Temple's inequality for a Hulthén potential with exponential terms

(a) A particle in three dimensions has H = −∇² + V with V = −1/(e^r − 1) − 6e^(−r) (ħ²/2m = 1). E₀ is its lowest energy. Enclose E₀ from the mean and variance of H in simple states, with a proved bound on the next level.
(b) As in (a), with V = −2/(e^r − 1) − 6e^(−r).
(c) As in (a), with V = −4/(e^r − 1) − 6e^(−r).

Bounds are rounded outwards (lower ones down, upper ones up), ρ is rounded down, and energy variances are rounded up. Gaps and percentages come from the rounded numbers as printed.

(a) The ground state has no node, so work among s states. On u = rψ, with u(0) = 0, H acts as −u″ + Vu. Put z = 1 − e^(−r) ∈ (0, 1), so that z′ = 1 − z and V = −1/z − 5 + 6z.

Let E₁ be the bottom of the rest of the spectrum in this sector. The Hulthén potential V₀ = −5/z has levels eₙ = −(5 + (n + 1)²)²/(2n + 2)² while (n + 1)² < 5, and a continuum from −5. Since
  z(V − V₀ − 19/4) = 4 − 39z/4 + 6z² = 6(z − 13/16)² + 5/128 ≥ 0
min–max gives E₁ ≥ −81/16 + 19/4 = −5/16.

If E₁ ≥ ρ, then (H − E₀)(H − ρ) ≥ 0, so a state of mean energy η < ρ and variance σ² gives Temple's bounds η − σ²/(ρ − η) ≤ E₀ ≤ η. Take ρ = −5/16.

For u = φ = z e^(−r/2), (H + 29/4)u = (1/z + 6z)φ. Averaging over the normalized φ², ⟨zⁿ⁺¹⟩/⟨zⁿ⟩ = (n + 3)/(n + 4), so ⟨1/z²⟩ = 3, ⟨1/z⟩ = 3/2, ⟨z⟩ = 3/4 and ⟨z²⟩ = 3/5. Then
  (u, (H + 29/4)u) = ⟨1/z + 6z⟩ = 3/2 + 9/2 = 6
  ‖(H + 29/4)u‖² = ⟨1/z² + 12 + 36z²⟩ = 3 + 12 + 108/5 = 183/5
so η = −29/4 + 6 = −5/4 and σ² = 183/5 − 6² = 3/5. Thus E₀ ≥ −5/4 − (3/5)/(−5/16 + 5/4) = −189/100 = −1.89.

For u = (1 + z)φ with φ = z e^(−r), (H + 1)u = (1 − 7z + 6z²)φ. Averaging over the normalized φ², ⟨zⁿ⁺¹⟩/⟨zⁿ⟩ = (n + 3)/(n + 5), so ⟨z⟩ = 3/5, ⟨z²⟩ = 2/5, ⟨z³⟩ = 2/7 and ⟨z⁴⟩ = 3/14. Then
  ‖u‖² = ⟨1 + 2z + z²⟩ = 1 + 6/5 + 2/5 = 13/5
  (u, (H + 1)u) = ⟨1 − 6z − z² + 6z³⟩ = 1 − 18/5 − 2/5 + 12/7 = −9/7
  ‖(H + 1)u‖² = ⟨1 − 14z + 61z² − 84z³ + 36z⁴⟩ = 1 − 42/5 + 122/5 − 24 + 54/7 = 5/7
so η = −1 + (−9/7)/(13/5) = −136/91 and σ² = (5/7)/(13/5) − (45/91)² = 250/8281. Thus E₀ ≥ −136/91 − (250/8281)/(−5/16 + 136/91) = −2616/1721 > −1.5201.

So −1.5201 ≤ E₀ ≤ −1.4945, a gap of 1.7% of the binding energy. Numerically (uncertified) E₀ ≈ −1.50416. On the same scale the lower bounds −1.8900 and −1.5201 miss it by 26% and 1.1%, and the upper bounds −1.2500 and −1.4945 by 17% and 0.64%. Weinstein's η − σ, which is first order in σ, gives only E₀ ≥ −1.6683 for the last state.

(b) Put z = 1 − e^(−r) ∈ (0, 1), so that z′ = 1 − z and V = −2/z − 4 + 6z.

The Hulthén potential V₀ = −5/z has levels eₙ = −(5 + (n + 1)²)²/(2n + 2)² while (n + 1)² < 5, and a continuum from −5. Since
  z(V − V₀ − 22/5) = 3 − 42z/5 + 6z² = 6(z − 7/10)² + 3/50 ≥ 0
min–max gives E₁ ≥ −81/16 + 22/5 = −53/80.

Take ρ = −2/3.

For u = φ = z e^(−3r/4), (H + 113/16)u = (1/(2z) + 6z)φ. Averaging over the normalized φ², ⟨zⁿ⁺¹⟩/⟨zⁿ⟩ = 2(n + 3)/(2n + 9), so ⟨1/z²⟩ = 35/8, ⟨1/z⟩ = 7/4, ⟨z⟩ = 2/3 and ⟨z²⟩ = 16/33. Then
  (u, (H + 113/16)u) = ⟨1/(2z) + 6z⟩ = 7/8 + 4 = 39/8
  ‖(H + 113/16)u‖² = ⟨1/(4z²) + 6 + 36z²⟩ = 35/32 + 6 + 192/11 = 8641/352
so η = −113/16 + 39/8 = −35/16 and σ² = 8641/352 − (39/8)² = 551/704. Thus E₀ ≥ −35/16 − (551/704)/(−2/3 + 35/16) > −2.71.

So −2.71 ≤ E₀ ≤ −2.18, a gap of 21% of the binding energy. Numerically (uncertified) E₀ ≈ −2.475. On the same scale the lower bound misses it by 9.5%, and the upper by 12%. Weinstein's η − σ, which is first order in σ, gives only E₀ ≥ −3.08 for this state.

(c) Put z = 1 − e^(−r) ∈ (0, 1), so that z′ = 1 − z and V = −4/z − 2 + 6z.

The Hulthén potential V₀ = −7/z has levels eₙ = −(7 + (n + 1)²)²/(2n + 2)² while (n + 1)² < 7, and a continuum from −7. Since
  z(V − V₀ − 32/5) = 3 − 42z/5 + 6z² = 6(z − 7/10)² + 3/50 ≥ 0
min–max gives E₁ ≥ −121/16 + 32/5 = −93/80.

Take ρ = −5/4.

For u = φ = z e^(−7r/4), (H + 153/16)u = (1/(2z) + 6z)φ. Averaging over the normalized φ², ⟨zⁿ⁺¹⟩/⟨zⁿ⟩ = 2(n + 3)/(2n + 13), so ⟨1/z²⟩ = 99/8, ⟨1/z⟩ = 11/4, ⟨z⟩ = 6/13 and ⟨z²⟩ = 16/65. Then
  (u, (H + 153/16)u) = ⟨1/(2z) + 6z⟩ = 11/8 + 36/13 = 431/104
  ‖(H + 153/16)u‖² = ⟨1/(4z²) + 6 + 36z²⟩ = 99/32 + 6 + 576/65 = 37347/2080
so η = −153/16 + 431/104 = −1127/208 and σ² = 37347/2080 − (431/104)² < 0.781. Thus E₀ ≥ −1127/208 − 0.781/(−5/4 + 1127/208) > −5.606.

So −5.606 ≤ E₀ ≤ −5.418, a gap of 3.4% of the binding energy. Numerically (uncertified) E₀ ≈ −5.4656. On the same scale the lower bound misses it by 2.6%, and the upper by 0.87%. Weinstein's η − σ, which is first order in σ, gives only E₀ ≥ −6.303 for this state.